Relaxation rate of a birth–death process with inflow

A count n = 0, 1, 2, … rises by one at rate b(n) = 16 (inflow) and falls by one at rate d(n) = 4n + 0.1n(n − 1)(n − 2) (decay + three-body loss). Bound the generator's gap Δ, with no cut-off on n.

Bounds are rounded outwards (lower ones down, upper ones up), and the constant B in Hardy's inequality is rounded up. Percentages come from the printed bounds.

For any observable f, the differences f(n+1) − f(n) decay under a tridiagonal matrix whose row n is −d(n), a(n) = b(n) + d(n+1), −b(n+1). Constants drop out, so its lowest level is Δ. A positive trial vector with successive ratios v(n) gives Chen's Barta-type bound Δ ≥ inf κ(n), κ = a(n) − d(n)/v(n−1) − b(n+1)v(n).
With v = 1, κ = 0.3n² − 0.3n + 4, and runs 4, 4, 4.6, 5.8, 7.6, 10, …. Its least value is at n = 0, so Δ ≥ 4.

From π(n+1)/π(n) = b(n)/d(n+1), the equilibrium π runs 0.024, 0.098, 0.196, 0.249, 0.216, 0.133, 0.059, 0.019, 0.0047, …, with median 3. Hardy's inequality gives Δ ≥ 1/(4B), where B is the largest product of a tail's probability and the resistance Σ1/(πb) between it and the median. From the unrounded π, the largest on each side are 0.122 × 0.958 for n ≤ 1 and 0.217 × 0.541 for n ≥ 5. So Δ ≥ 1/(4 × 0.118) ≥ 2.11.

To force κ ≥ x, take p(n) = b(n+1)v(n) from the pivots p(n) = a(n) − x − b(n)d(n)/p(n−1):
n | b | d | a | p at x = 6.1, rounded down | at 6.2, up
0 | 16 | 0 | 20 | 13.9 | 13.8
1 | 16 | 4 | 24 | 13.29 | 13.17
2 | 16 | 8 | 28.6 | 12.86 | 12.69
3 | 16 | 12.6 | 34.4 | 12.62 | 12.32
4 | 16 | 18.4 | 42 | 12.57 | 11.91
5 | 16 | 26 | 52 | 12.8 | 10.88
6 | 16 | 36 | 65 | 13.9 | 5.859
7 | 16 | 49 | 81.6 | 19.09 | −58.41
8 | 16 | 65.6 | 102.4 | – | –
As p(7) ≥ b(8), continue with v = 1. Then κ(8 + j) − 6.1 ≥ 0.3j² + 4.5j + 14.7 ≥ 0, so Δ ≥ 6.1. The pivot −58.41 shows that a finite block has a level at or below 6.2, so Δ ≤ 6.2.

The same two tests, with x optimized:
pivots kept | tail v | Δ ≥ | Δ ≤ | width over the best upper bound | seconds
2 | 1 | 3.99 | 13.8 | 160% | 0.03
3 | 1 | 4.36 | 10.4 | 99% | 0.02
5 | 1 | 5.54 | 7.14 | 26% | 0.03
6 | 1 | 5.92 | 6.51 | 9.6% | 0.03
8 | 1 | 6.1148 | 6.149 | 0.56% | 0.03
9 | 1 | 6.1228 | 6.1282 | 0.088% | 0.04
11 | 1 | 6.12416 | 6.12423 | 0.0011% | 0.04

So 6.12416 ≤ Δ ≤ 6.12423, a width of 0.0011% of the upper bound. Hardy reaches 34% of that bound, and v = 1 reaches 65%. The test function n has ⟨b⟩/Var n ≈ 16.0/2.46, about 1.06 times that bound (uncertified).